Free energy of the Ising antiferromagnet in a field on the body-centred cubic lattice

The infinite body-centred cubic lattice has a site at each integer (x,y,z). Bonds join sites that differ by (1,0,0), (0,1,0), (0,0,1) or (1,1,1). Each site has a spin + or −, and δᵢⱼ is 1 for equal spins and 0 otherwise, while uᵢ is 1 for + and 0 for −. The Boltzmann weight has a factor (5/6)^δᵢⱼ for each bond and 5^uᵢ for each site. Up to a shift of the energy's zero, that is H = −ΣJσᵢσⱼ − hΣσᵢ with βJ = −0.091 and βh = 0.805. Z sums these weights on a box of N sites with free boundaries. Bound p = lim (ln Z)/N, which is −βf per site.

Bounds are rounded outwards (lower ones down, upper ones up). Gaps and percentages come from the printed numbers.

Give the states +, − independent probabilities (5/7, 2/7) on every site. By Gibbs–Bogoliubov, p is at least any state's entropy plus its mean log weight, here 0.5983 + (116/49) ln(5/6) + (5/7) ln 5, so p ≥ 1.3162.

Order the sites by z, then y, then x, and write the weight as a product of one factor W per site, which depends on that site and on a few earlier ones, its shield. Summing over the last site turns its W into a number R(shield), and so on backwards, so each site multiplies Z by between min R and max R. Moving a positive factor from some sites in one W to their translates in another leaves p unchanged, and can make R more even. Site 0 is the origin, and its shield is the first k of 1, 2, … = (−1,0,0), (0,−1,0), (0,0,−1), (−1,−1,−1), (1,−1,0), (0,1,−1), (1,0,−1), (−1,−1,0), (−1,0,−1), (0,−1,−1), (1,1,−1), (−1,1,−1), (2,−1,0), (0,2,−1).

With nothing moved, only the sites that interact with site 0 matter.
W = (5/6)^(δ₀₁ + δ₀₂ + δ₀₃ + δ₀₄) · 5^u₀, so R(++++) = 2.411 + 1 = 3.411, R(+++−) = R(++−+) = R(+−++) = R(−+++) = 2.894 + 0.833 = 3.727, R(+−−−) = R(−+−−) = R(−−+−) = R(−−−+) = 4.1667 + 0.5787 ≈ 4.745, R(−−−−) = 5.000 + 0.482 = 5.482, and otherwise R = 4.167.
Hence, rounding outwards, 3.411 ≤ e^p ≤ 5.483, and 1.227 ≤ p ≤ 1.702.

At k = 4, move factors from 1 to 0; 2 to 0; 3 to 0 and 4 to 0.
W = (5/6)^(δ₀₁ + δ₀₂ + δ₀₃ + δ₀₄) · 5^u₀ · (10/11)^(4u₀ − u₁ − u₂ − u₃ − u₄), so R(++++) = 2.411 + 1.464 = 3.875, R(+++−) = R(++−+) = R(+−++) = R(−+++) = 2.6305 + 1.1092 ≈ 3.740, R(+−−−) = R(−+−−) = R(−−+−) = R(−−−+) = 3.130 + 0.637 = 3.767, R(−−−−) = 3.415 + 0.482 = 3.897, and otherwise R = 3.710.
Hence, rounding outwards, 3.709 ≤ e^p ≤ 3.898, and 1.310 ≤ p ≤ 1.361.

Next, arbitrary moved factors are optimized for each side separately, the lower one by a local search. The upper bound is then the Markov entropy decomposition, which replaces the entropy per site by that of a site given its shield. Gaps are relative to Δ = p − 1.1332, the gain over uniformly random states, which is 0.194 at the midpoint of the best bounds.
k | shield states | p ≥ | p ≤ | gap/Δ | time
4 | 16 | 1.317 | 1.357 | 21% | 0.1 s
5 | 32 | 1.317 | 1.344 | 14% | 0.1 s
6 | 64 | 1.318 | 1.343 | 13% | 0.1 s
7 | 128 | 1.320 | 1.337 | 8.8% | 0.2 s
8 | 256 | 1.322 | 1.335 | 6.7% | 0.3 s
10 | 1,024 | 1.3253 | 1.3292 | 2.0% | 1 s
12 | 4,096 | 1.3262 | 1.3286 | 1.2% | 3 s
14 | 16,384 | 1.3263 | 1.3285 | 1.1% | 14 s

Adding (1,0,−1) at k = 7 divides the gap by 1.5, while adding (0,1,−1) at k = 6 removes 7.4% of it. The Bethe approximation, 1.3271, is not excluded by the bounds. At k = 8, the upper bound is 1.702 with nothing moved, 1.357 with one-site factors and 1.335 with pairs, as with all factors.

The local distribution that attains the k = 14 upper bound has, uncertified, ⟨δᵢⱼ⟩ = 0.557 and ⟨uᵢ⟩ = 0.715, against 0.592 and 0.714 in the product state. With the weight 5^(uᵢ) changed to w^(uᵢ), the bounds on p are these.
w | product state ≥ | k = 8 ≥ | k = 8 ≤
2 | 0.709 | 0.715 | 0.739
3 | 0.964 | 0.969 | 0.989
4 | 1.158 | 1.163 | 1.180
5 | 1.316 | 1.322 | 1.335
6 | 1.450 | 1.455 | 1.467
8 | 1.669 | 1.6747 | 1.6822
15 | 2.181 | 2.1846 | 2.1880